Sums of squares for the gap of a qutrit chain with a matrix-product ground state

On an infinite chain with the states |0⟩, |1⟩, |2⟩, Ω has amplitudes ⋯A(s₁)A(s₂)⋯, where
A(0) = [[1,−2], [0,−1]]
A(1) = [[1,0], [1,−1]]
A(2) = [[1,0], [1,0]]
In H = Σhᵢ, each h projects 2 adjacent sites on the kernel of their density matrix in Ω. Bound the bulk gap Δ.

All bounds are rounded outwards (lower ones down, upper ones up). The percentage width comes from the printed bounds, as does the factor after “at least”, which is rounded down.

The entries of A(s₁)A(s₂) give the 2-site states that occur in Ω:
(1,1): |00⟩ − |01⟩ − |02⟩ + |10⟩ + |11⟩ + |12⟩ + |20⟩ + |21⟩ + |22⟩
(1,2): 2|01⟩ − 2|10⟩ − 2|20⟩
(2,1): −|01⟩ − |02⟩ + |10⟩ + |20⟩ + |21⟩ + |22⟩
(2,2): |00⟩ + |01⟩ − |10⟩ + |11⟩ − 2|20⟩
They span 4 of 9 dimensions. Products of length 2 span all 2×2 matrices and 3 sites have exactly 4 zero-energy states. So on any longer stretch those differ only by their end indices, and Ω is the infinite chain's only one. The range of h, split into the parts P that it does not mix, is the orthogonal complement, spanned by these orthogonal vectors (squared norms in brackets):
P₁: φ₁ = |00⟩ − |11⟩ (2); φ₂ = |01⟩ + |10⟩ (2); φ₃ = |00⟩ + |01⟩ − |10⟩ + |11⟩ − 2|12⟩ + 2|20⟩ (12)
P₂: φ₄ = |02⟩ + |21⟩ (2); φ₅ = |02⟩ − |21⟩ + 2|22⟩ (6)

The transfer map E(X) = ΣA(s)XA(s)ᵀ is [[3,−2,−2,4], [2,−2,0,2], [2,0,−2,2], [2,−1,−1,2]] on X₁₁,X₁₂,X₂₁,X₂₂. From (x + 2)x²(x − 3) = 0 its top eigenvalue is λ = 3, with left eigenvector L = [[3,−2], [−2,4]] and right R = [[3,2], [2,2]]. The next in modulus is −2, so the correlation length is 2.47.

Upper bound. Superpose, with phases zˣ = e^(ikx), the states in which site x has B in place of A, where B(0) = 3e₁₁ + 2e₂₁ − e₂₂, B(1) = 3e₁₂ + 4e₂₂, B(2) = 0 in matrix units eᵢⱼ. A term of H feels only the copies with B under it, and each φ contributes:
φ | N = ⟨φ|BA + zAB⟩ | tr(N†LNR)/‖φ‖²
φ₁ | −ze₁₁ + (−3−z)e₁₂ + (−2−2z)e₂₁ + (1+2z)e₂₂ | 89/2 + 40 cos k
φ₂ | (3+3z)e₁₁ + (−3−5z)e₁₂ + (1+z)e₂₁ + (−3−3z)e₂₂ | 47 + 35 cos k
φ₃ | (3+2z)e₁₁ − 6e₁₂ + (−1+3z)e₂₁ + (−2−5z)e₂₂ | 209/12 + (2/3) cos k
φ₄ | 3e₁₁ + 3ze₁₂ + e₂₁ + 3ze₂₂ | 111/2 + 30 cos k
φ₅ | 3e₁₁ − 3ze₁₂ + e₂₁ − 3ze₂₂ | 37/2 − 10 cos k
The sum 2195/12 + (287/3) cos k, over λ²tr(LR) = 81, is the energy per site: 349/324 at k = π. Less their component −1/9 along Ω, copies 0,1,2,3 sites apart overlap by 428/81, −140/81, 332/243, −700/729, and the Fourier sum of all overlaps is the squared norm per site, 1396/81. So Δ ≤ 1/16. The single mode Σₓe^(ikx)(Oₓ − ⟨O⟩)Ω with O = |0⟩⟨1| and k = π gives 243/734. Optimizing B on 1, 2, 3, 4, 5 sites (8, 24, 72, 216, 648 parameters, 2 s) gives Δ ≤ 0.0566, 0.0551, 0.0550, 0.0550, 0.05497 at k = π.

Lower bounds. Let εₘ be the least nonzero level of m consecutive terms with open ends. Terms more than 1 apart commute, so their products are ≥ 0, and ‖h‖ ≤ 1. Squaring the block and adding its translates, as Knabe did, then gives Δ ≥ (mεₘ − 1)/(m − 1), which no length below makes positive. More flexibly, a semidefinite program makes Σᵢⱼhᵢhⱼ/(m − |i − j|) − γΣhᵢ/m + Y⊗1 − 1⊗Y ≥ 0 on the block, where Y acts on the excited states of m − 1 terms, within each class of strings that they connect. Over all translates Y cancels and only distant products are missing, so H² ≥ γH and Δ ≥ γ.
m | largest matrix | εₘ ≥ | unknowns in Y | γ | seconds
2 | 27 | 0.3241 | 9 | fails (≈ −0.23) | 0.02
3 | 81 | 0.2365 | 276 | 0.0514 | 0.1
4 | 243 | 0.1796 | 3003 | 0.05396 | 9

What mattered at m = 3. Each version of that inequality is limited by a worst block state (uncertified), whose products at distance 0, 1, … add up to about the best γ, in units of its energy. With Y = 0 it has 24.4, 51.2, 24.4% of its energy on successive terms, whereas Y forces equal shares.
version | % of its energy in the leading parts of h | products by distance | γ
Y = 0 | P₁: 51, P₂: 49 | 1.000, −1.147, 0.023 | none
no products beyond distance 1 | P₂: 63, P₁: 37 | 1.000, −1.038 | none
full | P₂: 66, P₁: 34 | 1.0000, −0.9758, 0.0273 | 0.0514
The best trial state puts 36, 64% of its energy in P₁, P₂.

So 0.05396 ≤ Δ ≤ 0.05497, a width of 1.8% of the upper bound. The level ε₄ exceeds Δ by a factor of at least 3.2. A ring of 9 sites has gap 0.0943 (uncertified), but these bounds are for the infinite chain.